Weighted clusters for the spin-1/2 XXZ model in a field on the square-hexagon-dodecagon lattice with the short diagonals of its hexagons, J = (1, 1, 1, 1), Δ = 0.5, h = 2

Spins 1/2 sit on the infinite square-hexagon-dodecagon lattice with the short diagonals of its hexagons. Its 2D cell has twelve sites (A1 to A12), and A12(0,1) is A12 shifted by (0,1) cells. Each cell's 30 bonds form four symmetry classes:
class 1, J₁ = 1: A1–A7, A2–A5, A3–A4, A6–A11, A8–A12, A9–A10 (making dimers)
class 2, J₂ = 1: A1–A12(0,1), A2–A6, A3–A9(1,0), A4–A10(1,0), A5–A11, A7–A8(0,1) (making dimers)
class 3, J₃ = 1: A1–A2, A3–A7, A4–A5, A6–A9, A8–A11, A10–A12 (making dimers)
class 4, J₄ = 1: A1–A3, A1–A5, A2–A4, A2–A7, A3–A5, A4–A7, A6–A8, A6–A10, A8–A10, A9–A11, A9–A12, A11–A12 (short diagonals, making triangles)
H = Σ J (SˣᵢSˣⱼ + SʸᵢSʸⱼ + Δ SᶻᵢSᶻⱼ) − h Σ Sᶻᵢ counts each bond once, with Δ = 0.5, h = 2 and ħ = 1. Bound the ground-state energy per site, e.

Bounds are rounded outwards (lower ones down, upper ones up), and a tiny safety margin can shift even round values. Gaps and percentages come from the printed numbers.

Let t₁, t₂, t₃, t₄ be the means of ⟨SˣSˣ + SʸSʸ⟩ over each class, z₁, z₂, z₃, z₄ those of ⟨SᶻSᶻ⟩ over each class and m that of ⟨Sᶻ⟩ over the sites. Then e = 0.5 t₁ + 0.5 t₂ + 0.5 t₃ + t₄ + 0.25 z₁ + 0.25 z₂ + 0.25 z₃ + 0.5 z₄ − 2m. Let each bond take the field 0.4 |J| from each end. One bond splits by its total Sᶻ, with levels −0.625, 0.375, −0.275, 0.525. Term by term, e ≥ −(5/2) × 0.625 = −1.5625.

Any state bounds e from above. These repeat a unit along the given cell vectors, perhaps with commuting or disjoint gates on top, so that interval arithmetic can evaluate them on the infinite lattice.
optimized unit | repeated by | e ≤
24 unentangled spins | (1,0) (1,−2) | −0.7288
twelve spins with 30 commuting gates exp(−iθSᶻSᶻ), one a bond, in local axes | (1,0) (0,1) | −0.7388
two 12-site clusters | (1,0) (1,−2) | −0.7529
two 12-site clusters joined by four 4-site gates | (1,0) (1,−2) | −0.7583

For Anderson's cluster bound, spread one cell's total couplings, 6 for t₁, 6 for t₂, 6 for t₃, 12 for t₄, 3 for z₁, 3 for z₂, 3 for z₃, 6 for z₄ and −24 for m, over the matching terms in a cluster, to make an operator W. Averaged over its symmetry copies, ⟨W⟩ = 12e in the ground state, so e ≥ λ/12 for its lowest eigenvalue λ. The weights can be tuned, and other terms added with weights that cancel over equivalent places, since neither changes that average. These are six of 50 clusters tried with tuned weights, each the best trade-off of bound and simplicity in its size range, except V, picked as a weaker contrast:
I, A1 with its five neighbours: A1, A7, A2, A3, A5, A12(0,1)
II, a square with four of its six neighbours: A1, A2, A4, A3, A5, A7, A9(1,0), A10(1,0)
III, a square with four of its six neighbours and two further sites: A1, A2, A4, A3, A5, A7, A6, A12(0,1), A11, A8(0,1)
IV, a class-4 triangle with its six neighbours and three further sites: A1, A3, A5, A2, A4, A7, A11, A9(1,0), A12(0,1), A6, A8(0,1), A10(1,0)
V, a square with its eight neighbours: A1, A7, A8(0,1), A12(0,1), A2, A3, A10(0,1), A11(0,1), A4, A5, A6(0,1), A9(0,1)
VI, a square with its six neighbours and four further sites: A1, A2, A4, A3, A5, A7, A9(1,0), A10(1,0), A6, A12(0,1), A11, A8(0,1), A6(1,0), A12(1,0)

The table has certified lower bounds on e, with the number of free weights in brackets. The gap is from a row's best bound to the best trial state's energy, relative to that energy's magnitude, 0.7583.
cluster | sites | bonds by class | equal weights | tuned weights | added pair terms | added three-site terms | gap | seconds
I | 6 | 2+1+2+4 | −0.9549 | −0.8160 (15) | −0.8160 (17) | −0.8126 (43) | 7.2% | 0.4
II | 8 | 4+2+3+6 | −0.8746 | −0.7981 (13) | −0.7971 (15) | −0.7945 (45) | 4.8% | 0.6
III | 10 | 5+4+3+6 | −0.8736 | −0.7899 (16) | −0.7883 (28) | −0.7866 (130) | 3.7% | 3
IV | 12 | 6+6+3+6 | −0.9159 | −0.7821 (3) | none free | −0.7814 (7) | 3.0% | 3
V | 12 | 6+2+6+12 | −0.9245 | −0.7882 (10) | −0.7858 (12) | −0.7846 (38) | 3.5% | 7
VI | 14 | 6+6+5+8 | −0.8585 | −0.7808 (26) | −0.7799 (62) | not run | 2.8% | 33
On VI, tuned weights close 78% of the gap from −0.8585 and added pair terms 0.90%.

Number the sites of IV from 1 to 12. Each row's terms share its weight evenly.
for | terms | equal weight | mean in a ground state of that W | tuned weight
t₁ | 1–6, 2–5, 3–4 | 3 | 0.020 | 5.9
t₁ | 7–10, 8–12, 9–11 | 3 | −0.005 | 0.1
t₂ | 1–9, 2–8, 3–7, 4–10, 5–12, 6–11 | 6 | −0.066 | 6
t₃ | 1–4, 2–6, 3–5 | 6 | −0.247 | 6
t₄ | 1–2, 1–3, 2–3, 4–5, 4–6, 5–6 | 12 | −0.127 | 12
z₁ | 1–6, 2–5, 3–4 | 1.5 | 0.015 | 2.3
z₁ | 7–10, 8–12, 9–11 | 1.5 | 0.235 | 0.7
z₂ | 1–9, 2–8, 3–7, 4–10, 5–12, 6–11 | 3 | 0.084 | 3
z₃ | 1–4, 2–6, 3–5 | 3 | −0.041 | 3
z₄ | 1–2, 1–3, 2–3, 4–5, 4–6, 5–6 | 6 | −0.024 | 6
m | 1, 2, 3, 4, 5, 6 | −12 | 0.181 | −20.5
m | 7, 8, 9, 10, 11, 12 | −12 | 0.485 | −3.5
Equal weights let m be 0.181 on site 1 but 0.485 on the equivalent site 7. Tuning gives these two terms the weights −3.4 and −0.58, and both means become 0.312 in a mixture of the tuned W's lowest states. For total Sᶻ = 2, 3, 4, 5, 6, W's lowest levels are −9.2247, −9.3790, −9.3864, −9.1784, −8.2500, and no other sector goes below the least of them. With these rounded weights, interval Cholesky factorization proves W ≥ −9.3864, so e ≥ −0.7822. The table's −0.7821 comes from a separate certificate, with the weights tuned to seven decimals.

The best lower bound is the table's entry for VI with added pair terms, whose certificate isn't printed. So −0.7799 ≤ e ≤ −0.7583, which is 0.0295 to 0.0511 below the unentangled state's −0.7288. Diagonalizing 12 sites with periods (1,0) (0,1) gives an uncertified −0.7615.
uncertified mean | optimum of cluster VI | best trial state | difference × coefficient in e
t₁ | −0.0878 | −0.0866 | 0.0006
t₂ | −0.1747 | −0.1271 | 0.0238
t₃ | −0.0851 | −0.0648 | 0.0102
t₄ | −0.0877 | −0.0720 | 0.0157
z₁ | 0.0688 | 0.0902 | 0.0054
z₂ | 0.0600 | 0.0868 | 0.0067
z₃ | 0.0688 | 0.0897 | 0.0052
z₄ | 0.0677 | 0.0906 | 0.0115
m | 0.3008 | 0.3296 | −0.0576
The last column adds up to 0.0215, which differs from cluster VI's gap of 0.0216 owing to rounding.

Retuning cluster IV, without added terms, at other values of h gives these bounds, beside some of its uncertified means:
h | e ≥ | m
0.5 | −0.5228 | 0.05
1 | −0.5679 | 0.13
1.5 | −0.6547 | 0.21
2.5 | −0.9584 | 0.42
3 | −1.1876 | 0.50
4 | −1.6876 | 0.50
Used as a trial state at another h, the original ground state has energy e + (−m)(h − 2), which can't be below that row's bound. Since e ≤ −0.7583, h = 2.5 gives m ≤ (−0.9584 + 0.7583)/(−0.5) ≤ 0.401 and h = 1.5 gives m ≥ (−0.6547 + 0.7583)/0.5 ≥ 0.207.